Blume–Capel model on the bcc lattice, with J₁, J₃ and D

The infinite bcc lattice consists of the integer points (x, y, z) with all three coordinates even or all odd, with metric R² = x² + y² + z². Each site has a spin S = 0 or ±1, and H = Σ J SᵢSⱼ + Σ D Sᵢ², counting each pair once, with couplings labelled by symmetry class.

class | R² | example | pairs per site
1 | 3 | (0,0,0) to (1,1,1) | 4
3 | 8 | (0,0,0) to (2,2,0) | 6

Bound the ground-state energy per site, E₀, for (J₁, J₃, D) = (−10, 7, 20), (5, 5, 7), (2, 1, 1), (−8, 3, −1), (1, 1, 5), (−3, 1, 4) and (3, 1, 6).

With spatial averages Q = ⟨S²⟩ and C = ⟨SᵢSⱼ⟩, the energy per site is E = 4J₁C₁ + 6J₃C₃ + DQ. An inequality that holds in every state of a small cluster can be averaged over all the cluster's symmetry images. That makes it a linear constraint on these moments in any configuration, periodic or not. Below, a, b, c, … are the values on a cluster's sites, in order, and brackets give the classes of their pairs. Each step adds a constraint that the last optimum violates, and minimizes E again. The steps were picked from a wider search, with the final certificate known.

For (−10, 7, 20), E = 20Q − 40C₁ + 42C₃. Term by term, E ≥ −82 at the moments (Q, C₁, C₃) = (0, 1, −1).
On the pair a (0,0,0), b (1,1,1) [in class 1], the integer N = b−a has ⟨N⟩ = 0 and ⟨N²⟩ = 2Q − 2C₁, so N(N−1) ≥ 0 gives L₁ = Q − C₁ ≥ 0. It was −1 at the last optimum; now linear programming gives E ≥ −62 at (1, 1, −1).
On the triangle a (0,0,0), b (2,2,0), c (1,1,1) [ac, bc in class 1; ab in 3], (2c−a−b)(2c−a−b−1) ≥ 0 gives L₂ = 3Q − 4C₁ + C₃ ≥ 0. It was −2; now E ≥ −42 at (1, 1/2, −1).
On the centred tetrahedron a (0,0,0), b (2,2,0), c (1,1,1), d (2,0,2), e (0,2,2), add these lines, whose means follow the arrows:
  2c² + a² + b² + d² + e² → 6Q
  −3(ac + bc + cd + ce) → −12C₁
  2(ab + ad + ae + bd + be + de) → 12C₃
Over 3⁵ states the least sum is 0, so L₃ = Q − 2C₁ + 2C₃ ≥ 0. It was −2; now E ≥ −2 at (0, −1, −1).
On (0,0,0), (2,2,0) [in class 3], a² + b² + 2ab ≥ 0 in all 3² states, so L₄ = Q + C₃ ≥ 0. It was −1, but (1, −1/2, −1) still reaches −2.
On the sites of L₃, add:
  a² + b² + d² + e² → 4Q
  −(ac + bc + cd + ce) → −4C₁
  2(ab + ad + ae + bd + be + de) → 12C₃
Over 3⁵ states the least sum is 0, so L₅ = Q − C₁ + 3C₃ ≥ 0. It was −3/2; now E ≥ −1/2 at (1, 1/4, −1/4).
On the sites of L₃, add:
  −(ac + bc + cd + ce) → −4C₁
  ab + ad + ae + bd + be + de → 6C₃
Over 3⁵ states the least sum is −2, so L₆ = 1 − 2C₁ + 3C₃ ≥ 0. It was −1/4; now E ≥ −2/5 at (4/5, 1/5, −1/5).
The certificate is E + 2/5 = (96/5)L₃ + (4/5)L₅ + (2/5)L₆, in which no term is negative. From above, a search of periodic cells suggests S = 0 where 2x − z ≡ 0, 5 mod 10; S = −1 for 1, 2, 8, 9; otherwise S = +1 (10-site cell). Per cell SᵢSⱼ sums to 8 over 40 and −12 over 60 pairs, which matches the optimum, so E₀ = −2/5.
Relative to the ordering energy (a uniformly random configuration’s energy minus this one’s), 40/3 + 2/5 = 206/15, the gap went 594%, 449%, 303%, 12%, 12%, 0.73%, 0, and dropping one constraint reopens it to 52% (L₃), 4.4% (L₅) or 0.73% (L₆). For general couplings the multipliers are (3D − 12J₁ − 12J₃)/5 on L₃, (12J₁ + 12J₃ + 2D)/5 on L₅ and (6J₃ − 4J₁ − 4D)/5 on L₆. Varying J₃ alone, the proof holds for 20/3 ≤ J₃ ≤ 15. Below 20/3 the structure is beaten by S = 0 everywhere, with moments (0, 0, 0).

For (5, 5, 7), E = 7Q + 20C₁ + 30C₃. With L₁ to L₆, E ≥ −33 at (1, −1, −2/3).
On the sites of L₃, add:
  ac + bc + cd + ce → 4C₁
  ab + ad + ae + bd + be + de → 6C₃
Over 3⁵ states the least sum is −2, so L₇ = 1 + 2C₁ + 3C₃ ≥ 0. It was −3; now E ≥ −10 at (0, −1, 1/3).
On the sites of L₁, a² + b² + 2ab ≥ 0 in all 3² states, so L₈ = Q + C₁ ≥ 0. It was −1; now E ≥ −33/4 at (1/4, −1/4, −1/6).
On the sites of L₃, add:
  a² + b² + d² + e² → 4Q
  ac + bc + cd + ce → 4C₁
  2(ab + ad + ae + bd + be + de) → 12C₃
Over 3⁵ states the least sum is 0, so L₉ = Q + C₁ + 3C₃ ≥ 0. It was −1/2; now E ≥ −13/2 at (1/2, −1/2, 0).
On the sites of L₃, add:
  2c² + a² + b² + d² + e² → 6Q
  3(ac + bc + cd + ce) → 12C₁
  2(ab + ad + ae + bd + be + de) → 12C₃
Over 3⁵ states the least sum is 0, so L₁₀ = Q + 2C₁ + 2C₃ ≥ 0. It was −1/2; now E ≥ −22/5 at (4/5, −1/5, −1/5).
The certificate is E + 22/5 = (22/5)L₇ + (14/5)L₉ + (21/5)L₁₀. Take S = 0 where 2x + z ≡ 0 mod 5; S = −1 for 3, 4; otherwise S = +1 (5-site cell). Per cell SᵢSⱼ sums to −4 over 20 and −6 over 30 pairs, which matches the optimum, so E₀ = −22/5.
Relative to the ordering energy, 14/3 + 22/5 = 136/15, the gap went 315%, 62%, 42%, 23%, 0, and dropping one constraint reopens it to 12% (L₇), 5.6% (L₉) or 23% (L₁₀). The simpler choice of S = −1 where 3x − z ≡ 0, 2 mod 8; otherwise S = +1 (4-site cell) has moments (1, −1/2, 0), so the certificate's nonzero term is L₉ = 1/2, and it lies (14/5)·(1/2) = 7/5 above the lower bound.

For (2, 1, 1), E = Q + 8C₁ + 6C₃. With L₁ to L₁₀, E ≥ −4 at (1, −1, 1/2).
On the sites of L₂, ab + ac + bc ≥ −1 in all 3³ states, so L₁₁ = 1 + 2C₁ + C₃ ≥ 0. It was −1/2; now E ≥ −3 at (1, −1/2, 0).
The certificate is E + 3 = (1/2)L₇ + L₁₀ + (5/2)L₁₁. Take S = −1 where 3x − z ≡ 0, 2 mod 8; otherwise S = +1 (4-site cell). Per cell SᵢSⱼ sums to −8 over 16 and 0 over 24 pairs, which matches the optimum, so E₀ = −3.
Relative to the ordering energy, 2/3 + 3 = 11/3, the gap went 27%, 0, and dropping one constraint reopens it to 14% (L₁₀) or 27% (L₁₁). Dropping just L₇ costs nothing. As C₁ = −1/2 − (1/4)L₇ + (3/4)L₁₁, any configuration within ε of E₀ has −1/2 − (1/2)ε ≤ C₁ ≤ −1/2 + (3/10)ε.

For (−8, 3, −1), E = −Q − 32C₁ + 18C₃. With L₁ to L₁₁, E ≥ −65/3 at (1, 5/6, 1/3).
On the sites of L₂, ab − ac − bc ≥ −1 in all 3³ states, so L₁₂ = 1 − 2C₁ + C₃ ≥ 0. It was −1/3; now E ≥ −17 at (1, 1/2, 0).
The certificate is E + 17 = L₆ + 15L₁₂ + (1 − Q). Take S = −1 where x − z ≡ 0, 2 mod 8; otherwise S = +1 (4-site cell). Per cell SᵢSⱼ sums to 8 over 16 and 0 over 24 pairs, which matches the optimum, so E₀ = −17.
Relative to the ordering energy, −2/3 + 17 = 49/3, the gap went 29%, 0, and dropping one constraint reopens it to 29% (L₁₂). Dropping just L₆ costs nothing. For general couplings the multipliers are J₁ + 3J₃ on L₆, −3J₁ − 3J₃ on L₁₂ and −D on (1 − Q). Varying J₃ alone, the proof holds for 8/3 ≤ J₃ ≤ 8. Below 8/3 the structure is beaten by S = −1 everywhere, with moments (1, 1, 1).

For (1, 1, 5), E = 5Q + 4C₁ + 6C₃. With L₁ to L₁₂, E ≥ 0 at (0, 0, 0).
The certificate is E = (8/7)L₅ + (18/7)L₈ + (9/7)L₁₀. Take S = 0 everywhere. Per cell SᵢSⱼ sums to 0 over 4 and 0 over 6 pairs, which matches the optimum, so E₀ = 0.
As Q = (2/7)L₅ + (8/7)L₈ − (3/7)L₁₀, and Q ≥ 0 always, any configuration within ε of E₀ has 0 ≤ Q ≤ (4/9)ε.

For (−3, 1, 4), E = 4Q − 12C₁ + 6C₃. With L₁ to L₁₂, E ≥ −3 at (3/4, 5/8, 1/4).
On the tetrahedron a (2,0,0), b (0,2,0), c (1,1,1), d (0,0,2) [ac, bc, cd in 1; ab, ad, bd in 3], 2c² + ab − 2ac + ad − 2bc + bd − 2cd ≥ −1 in all 3⁴ states, so L₁₃ = 1 + 2Q − 6C₁ + 3C₃ ≥ 0. It was −1/2; now E ≥ −2 at (1/2, 5/12, 1/6).
The certificate is E + 2 = 2L₁₃. Take S = −1 everywhere. Per cell SᵢSⱼ sums to 4 over 4 and 6 over 6 pairs, and the moments are (1, 1, 1), so E₀ = −2.
Relative to the ordering energy, 8/3 + 2 = 14/3, the gap went 21%, 0, and dropping one constraint reopens it to 21% (L₁₃).

For (3, 1, 6), E = 6Q + 12C₁ + 6C₃. With L₁ to L₁₃, E ≥ −2 at (2/3, −2/3, 1/3).
On the sites of L₃, add:
  6c² + a² + b² + d² + e² → 10Q
  5(ac + bc + cd + ce) → 20C₁
  2(ab + ad + ae + bd + be + de) → 12C₃
Over 3⁵ states the least sum is 0, so L₁₄ = 5Q + 10C₁ + 6C₃ ≥ 0. It was −4/3; now E ≥ −6/7 at (6/7, −6/7, 5/7).
On the sites of L₃, add:
  12c² + a² + b² + d² + e² → 16Q
  7(ac + bc + cd + ce) → 28C₁
  2(ab + ad + ae + bd + be + de) → 12C₃
Over 3⁵ states the least sum is 0, so L₁₅ = 4Q + 7C₁ + 3C₃ ≥ 0. It was −3/7; now E ≥ −6/13 at (12/13, −9/13, 5/13).
On a (1,1,−1), b (0,0,0), c (2,0,0), d (0,2,0), e (1,−1,1), f (−1,1,1), g (1,1,1), k (0,0,2), l (2,2,2), add:
  8g² + 2(c² + d² + k²) + a² + b² + e² + f² → 18Q
  6(cg + dg + gk + gl) + 2(ac + ad + ce + df + ek + fk) + ab + be + bf − bg → 38C₁
  3(cd + ck + dk) + 2(cl + dl + kl) + ae + af + ef → 18C₃
Over 3⁹ states the least sum is −2, so L₁₆ = 1 + 9Q + 19C₁ + 9C₃ ≥ 0. It was −5/13; now E ≥ −1/3 at (2/3, −1/2, 5/18).
The certificate is E + 1/3 = (1/3)L₁₄ + (1/3)L₁₅ + (1/3)L₁₆. Take S = −1 where 5x − z ≡ 0, 2 mod 12; S = +1 for 6, 8; otherwise S = 0 (6-site cell). Per cell SᵢSⱼ sums to −12 over 24 and 10 over 36 pairs, which matches the optimum, so E₀ = −1/3.
Relative to the ordering energy, 4 + 1/3 = 13/3, the gap went 38%, 12%, 3.0%, 0, and dropping one constraint reopens it to 2.2% (L₁₄), 1.5% (L₁₅) or 3.0% (L₁₆). The simpler choice of S = −1 where x ≡ 0 mod 2; otherwise S = +1 (2-site cell) has moments (1, −1, 1), so the certificate's nonzero term is L₁₄ = 1, and it lies (1/3)·1 = 1/3 above the lower bound.

The searches whose results were kept took 1 s.